Which solvable potential comes closest to a rounded cone in two dimensions?

In the continuum in two dimensions, H = −∇² + V(r) (ħ = 1, mass ½), with V(r) = 25√(1 + r²). With n radial nodes, bound the levels (n = 0, |m| = 1), (n = 1, m = 0), (n = 1, |m| = 1) and (n = 2, m = 0) by pointwise comparison with solvable potentials. Errors, in brackets, are relative to the kinetic energy.

Bounds are rounded outwards (lower ones down, upper ones up). Errors and the gap come from the printed numbers.

Let U be V plus the centrifugal term. If U − W ≥ c everywhere, min–max puts each level above c plus W's level, and U − W ≤ c puts it below. Each c is proved in interval arithmetic, for rounded parameters. Only some of the forms tried are listed. On each side the last is the best, leaving aside any that barely improves on a simpler one. Errors are measured from the middle of the node count's interval.

For n = 0, |m| = 1, U = 25√(1 + r²) + 0.75/r², and a validated node count gives 37.9796 < E < 37.9797, with a kinetic energy near 6.03.
- The Coulomb form, W = s(s − 1)/r² − b/r, has the level −b²/(2n + 2s)². With s = 1.5 and b = 6.57: W = 0.75/r² − 6.57/r and U − W ≥ 39.893, tightest at r ≈ 0.68. Adding −(6.57/3)² ≈ −4.796 gives E ≥ 35.09 (48%).
- The Pöschl–Teller form, W = α²s(s − 1)/sinh²(αr) − α²b(b + 1) sech²(αr), has the level −α²(b − s − 2n)² if b > s + 2n. With α = 0.46, s = 1.49 and b = 15.6: W = 0.15448916/sinh²(0.46r) − 54.795936 sech²(0.46r) and U − W ≥ 80.077, tightest at r ≈ 0.47. Adding −(0.46·14.11)² ≈ −42.1279 gives E ≥ 37.949 (0.51%).
- From below, the search found no gain from moving s away from 1.5 in the Coulomb form.
- The oscillator form, W = s(s − 1)/r² + b²r², has the level b(4n + 2s + 1). With s = 1.5 and b = 3.12: W = 0.75/r² + 9.7344r² and U − W ≤ 25.786, tightest at r ≈ 0.81. Adding 3.12·4 ≈ 12.480 gives E ≤ 38.27 (4.8%).
- From above, the search found no gain from moving s away from 1.5 in the oscillator form.
The gap is 5.3%. This is how far the two best curves lie from U:
r | 0.26 | 0.47 | 0.74 | 1.1 | 1.4
probability inside r | 2% | 15% | 50% | 88% | 98%
Pöschl–Teller, below | 0.119 | 0.00008 | 0.017 | 0.008 | 0.134
oscillator, above | 0.613 | 0.313 | 0.016 | 0.399 | 1.854

For n = 1, m = 0, U = 25√(1 + r²) − 0.25/r², and a validated node count gives 43.7156 < E < 43.7157, with a kinetic energy near 8.43.
- Pöschl–Teller, with α = 0.45, s = 0.5 and b = 16.4: W = −0.050625/sinh²(0.45r) − 57.7854 sech²(0.45r) and U − W ≥ 82.767, tightest at r ≈ 0 and 1.3. Adding −(0.45·13.9)² ≈ −39.12503 gives E ≥ 43.641 (0.89%).
- Oscillator, with s = 0.5 and b = 2.97: W = −0.25/r² + 8.8209r² and U − W ≤ 26.535, tightest at r ≈ 1.0. Adding 2.97·6 ≈ 17.820 gives E ≤ 44.36 (7.6%).

For n = 1, |m| = 1, U = 25√(1 + r²) + 0.75/r², and a validated node count gives 49.2773 < E < 49.2774, with a kinetic energy near 10.7.
- Pöschl–Teller, with α = 0.41, s = 1.49 and b = 19.3: W = 0.12272981/sinh²(0.41r) − 65.859899 sech²(0.41r) and U − W ≥ 91.2094, tightest at r ≈ 0.38. Adding −(0.41·15.81)² ≈ −42.0176 gives E ≥ 49.191 (0.81%).
- Oscillator, with s = 1.5 and b = 2.84: W = 0.75/r² + 8.0656r² and U − W ≤ 27.438, tightest at r ≈ 1.2. Adding 2.84·8 ≈ 22.720 gives E ≤ 50.16 (8.2%).

For n = 2, m = 0, U = 25√(1 + r²) − 0.25/r², and a validated node count gives 54.456 < E < 54.457, with a kinetic energy near 12.8.
- Pöschl–Teller, with α = 0.39, s = 0.5 and b = 21.3: W = −0.038025/sinh²(0.39r) − 72.245979 sech²(0.39r) and U − W ≥ 97.205, tightest at r ≈ 1.7. Adding −(0.39·16.8)² ≈ −42.929 gives E ≥ 54.27 (1.5%).
- Oscillator, with s = 0.5 and b = 2.72: W = −0.25/r² + 7.3984r² and U − W ≤ 28.52, tightest at r ≈ 1.4. Adding 2.72·10 ≈ 27.20 gives E ≤ 55.8 (10%).

By these comparisons, the step from (n = 0, |m| = 1) up to (n = 1, m = 0) is between 5.3 and 6.5, which proves their order.